Young-diagram inequalities for an SU(3) strip with three sites and one hexagon per cell

For each n ∈ ℤ, the sites aₙ, bₙ and cₙ have three states (colours), P swaps two sites, and

H = Σₙ [P(aₙ, bₙ) + P(aₙ, cₙ) + P(cₙ, aₙ₊₂) + P(bₙ, bₙ₊₁)].

Bound the ground-state energy per cell, e, in exact rationals.

Bounds are rounded outwards (lower ones down, upper ones up), but values after ≈ are rounded to the nearest. The gap and percentages come from the printed bounds.

Averaged over n, let x = ⟨P(aₙ, bₙ)⟩, y = ⟨P(aₙ, cₙ) + P(cₙ, aₙ₊₂)⟩/2 and z = ⟨P(bₙ, bₙ₊₁)⟩, so that e = x + 2y + z. A block here is two groups of sites, with one coupling inside each and one between them. The sum P(A) of all swaps in a group equals Σ(column − row) over the boxes of its Young diagram, which has at most three rows and is written by row lengths. The swaps across are P(A; B) = P(A ∪ B) − P(A) − P(B), and α⊗β → γ gives the diagrams of A, B and A ∪ B. A block's lowest level, averaged over its images under the lattice's symmetries, is a linear inequality on the means, and a linear program combines these.

Single bonds give x ≥ −1, y ≥ −1 and z ≥ −1, so e ≥ −1 − 2 − 1 = −4. Such blocks of three gain nothing in x, y and z alone.

Blocks of four sites:
- P(c₁, b₃, c₃; a₃) is least for [21]⊗[1] → [211], at −2 − 0 = −2, so x + 2y ≥ −2 (the last optimum had −3).
- P(b₁, a₂, b₃; b₂) is least for [21]⊗[1] → [211], at −2 − 0 = −2, so x + 2z ≥ −2 (was −3).
Then e = (1/2)(x + 2y) + (1/2)(x + 2z) + y ≥ −1 − 1 − 1 = −3. An optimal point is x = 0, y = −1, z = −1. Such blocks of five or six gain nothing in x, y and z alone.

Bring in the uncoupled p = ⟨P(aₙ, aₙ₊₂)⟩, which must cancel in the end:
- P(a₁, c₁, b₃, c₃; a₃) is least for [22]⊗[1] → [221], at −2 − 0 = −2, tied with [31]⊗[1] → [311], so x + 2y + p ≥ −2.
- 2P(a₁, a₃; c₁) − P(a₁, a₃) is least for [11]⊗[1] → [111], at 2(−3 + 1) − (−1) = −3, tied with [2]⊗[1] → [21], so 4y − p ≥ −3.
Then e = (1/4)(x + 2y) + (1/4)(x + 2y + p) + (1/2)(x + 2z) + (1/4)(4y − p) ≥ −1/2 − 1/2 − 1 − 3/4 = −11/4 = −2.75. An optimal point is x = −1/2, y = −3/4, z = −3/4, p = 0.

All two-group blocks of up to six among nine consecutive sites (ordered a₁, b₁, c₁, a₂, …), with 18 unknowns, give e ≥ −19/7 ≈ −2.7143 from 7 inequalities, a separate certificate that is not printed. The uncoupled p was picked with hindsight, by trying subsets of the means in this program's certificate.

From above, take products of antisymmetrized blocks. A swap is −1 inside one, and between blocks its mean is the chance of equal colours. Periods of 1, 2, 3 and 4 cells were searched.
- Single sites, repeated every two cells: give colour 1 to a₁, a₂, colour 2 to b₁, c₁, c₂ and colour 3 to b₂. Then x = 0, y = 0 and z = 0, so e ≤ 0.
- Pairs, repeated every three cells: antisymmetrize a₁c₁ in colours {1, 2}, a₂c₂ in colours {1, 3}, b₂b₃ in colours {1, 2} and a₃c₃ in colours {2, 3}; give colour 3 to b₁. Then x = (0 + 2×1/4)/3 = 1/6, y = (−3×1 + 3×1/4)/6 = −3/8 and z = (2×0 − 1)/3 = −1/3, so e ≤ −11/12 ≈ −0.9167.
- Up to three sites, repeated every cell: antisymmetrize a₁b₁c₁ in a singlet. Then x = −1, y = (−1 + 1/3)/2 = −1/3 and z = 1/3, so e ≤ −4/3 ≈ −1.3333.

Numerically, weighted clusters of 9 sites certify e ≥ −2.557 (0.5 s for the best cluster tried), and a matrix-product state of bond dimension 32 certifies e ≤ −1.990 (7 s). The gap between the rational bounds −19/7 (from all two-group blocks) and −4/3 is 1.38, about 42% of the best upper bound's depth below the infinite-temperature energy of 4/3.

The matrix-product state has x = −0.463, y = −0.539, z = −0.449 and p = 0.306 (uncertified).